The Neumann gap of a polyomino of 20 squares

· · A B · ·
· C D E · ·
· F G H I J
· K L M N ·
O P Q R S ·
· · · T · ·

With ∂ψ/∂n = 0 on the boundary of these 20 unit squares, the continuum −∇² has λ₁ = 0. Bound λ₂. Where is its eigenfunction steepest?

Bounds are rounded outwards (lower ones down, upper ones up). Widths come from the printed bounds.

Let m be the mean of ψ on a square. Over adjacent pairs, Σ(m − m′)² ≤ ∫|∇ψ|², and the variance within the squares is at most ∫|∇ψ|²/π². Adding the variances between and within them gives 1/λ₂ ≤ 1/a + 1/π², where a is the gap of the squares' graph Laplacian.

Dropping AD, CF, DG, KL, LM, MN, PQ, QR and RS leaves a tree. Join every pair of squares by its path. By Cauchy–Schwarz, 20/a is at most the largest total length of the paths through one link.

link | smaller side | sizes | each side's summed distances to it | total length
GH | FGKLOPQ | 7, 13 | 13, 25 | 7×13 + 13×13 + 7×25 = 435
EH | ABCDE | 5, 15 | 6, 34 | 5×15 + 15×6 + 5×34 = 335
FG | FKOP | 4, 16 | 6, 41 | 4×16 + 16×6 + 4×41 = 324
HI | IJNS | 4, 16 | 4, 37 | 4×16 + 16×4 + 4×37 = 276
FK | KOP | 3, 17 | 3, 57 | 3×17 + 17×3 + 3×57 = 273
HM | MRT | 3, 17 | 3, 39 | 3×17 + 17×3 + 3×39 = 219
KP | OP | 2, 18 | 1, 74 | 2×18 + 18×1 + 2×74 = 202
MR | RT | 2, 18 | 1, 56 | 2×18 + 18×1 + 2×56 = 166
IN | NS | 2, 18 | 1, 54 | 2×18 + 18×1 + 2×54 = 162
BE | AB | 2, 18 | 1, 52 | 2×18 + 18×1 + 2×52 = 158
DE | CD | 2, 18 | 1, 52 | 2×18 + 18×1 + 2×52 = 158
GL | LQ | 2, 18 | 1, 48 | 2×18 + 18×1 + 2×48 = 150
OP | O | 1, 19 | 0, 92 | 19 + 92 = 111
RT | T | 1, 19 | 0, 74 | 19 + 74 = 93
NS | S | 1, 19 | 0, 72 | 19 + 72 = 91
AB | A | 1, 19 | 0, 70 | 19 + 70 = 89
CD | C | 1, 19 | 0, 70 | 19 + 70 = 89
LQ | Q | 1, 19 | 0, 66 | 19 + 66 = 85
IJ | J | 1, 19 | 0, 56 | 19 + 56 = 75

So a ≥ 4/87 and λ₂ ≥ 0.0457. The full Laplacian has the diagonal (2, 2, 2, 4, 3, 3, 4, 4, 3, 1, 3, 4, 4, 3, 1, 3, 3, 4, 2, 1). With 0.32 taken off it, the pivots are 1.68, 1.08, 1.68, 2.16, 0.649, 1.64, 0.572, −11.8, 2.76, 0.318, 2.58, 3.64, 3.62, 1.56, 0.680, 0.769, 0.881, 2.39, 0.590, 0.0036. Only H's is negative, so a > 0.32 and λ₂ ≥ 0.309. From above, try a bilinear ψ with these corner values:

  ·   ·  24  24  24   ·   ·
  ·  15  18  20  20   ·   ·
  ·  11  11  11   6  −3  −5
  ·   1   1   0  −3  −4  −4
−15 −10  −8  −9 −10 −10   ·
−14 −13 −12 −14 −15 −13   ·
  ·   ·   · −18 −18   ·   ·

Summed from A to T, ∫|∇ψ|² = (160 + 96 + 204 + 394 + 856 + 600 + 664 + 700 + 364 + 10 + 610 + 492 + 412 + 256 + 76 + 88 + 136 + 156 + 106 + 76)/6 = 1076, ∫ψ² = (16720 + 17472 + 6906 + 8296 + 7732 + 1596 + 1522 + 790 + 202 + 580 + 880 + 822 + 1294 + 1768 + 6118 + 4204 + 4228 + 5262 + 5236 + 9544)/36 = 8431/3 and ∫ψ = 7/4. Without its mean, ψ gives λ₂ ≤ 0.383. On triangles of diameter h, Crouzeix–Raviart elements with Liu's correction, and conforming linear ones, give these lower and upper bounds:

h | edges | lower | upper | width/upper | time
1 | 132 | 0.335 | 0.382 | 12% | 30 ms
1/2 | 504 | 0.348 | 0.366 | 4.9% | 20 ms
1/4 | 1968 | 0.3539 | 0.3602 | 1.7% | 50 ms
1/8 | 7776 | 0.3557 | 0.3582 | 0.70% | 0.4 s (also bounding λ₃ to λ₆)

As the last mesh also gives λ₃ ≥ 0.421, the level is simple. An accurate trial state spends these percentages of its kinetic energy in each square, uncertified:

 ·  ·  2  2  ·  ·
 ·  3  8 12  ·  ·
 ·  9 10 12  5 <1
 ·  9  7  6  4  ·
 1  3  2  3  1  ·
 ·  ·  ·  1  ·  ·

E, G and H take 34% of it, on 15% of the area.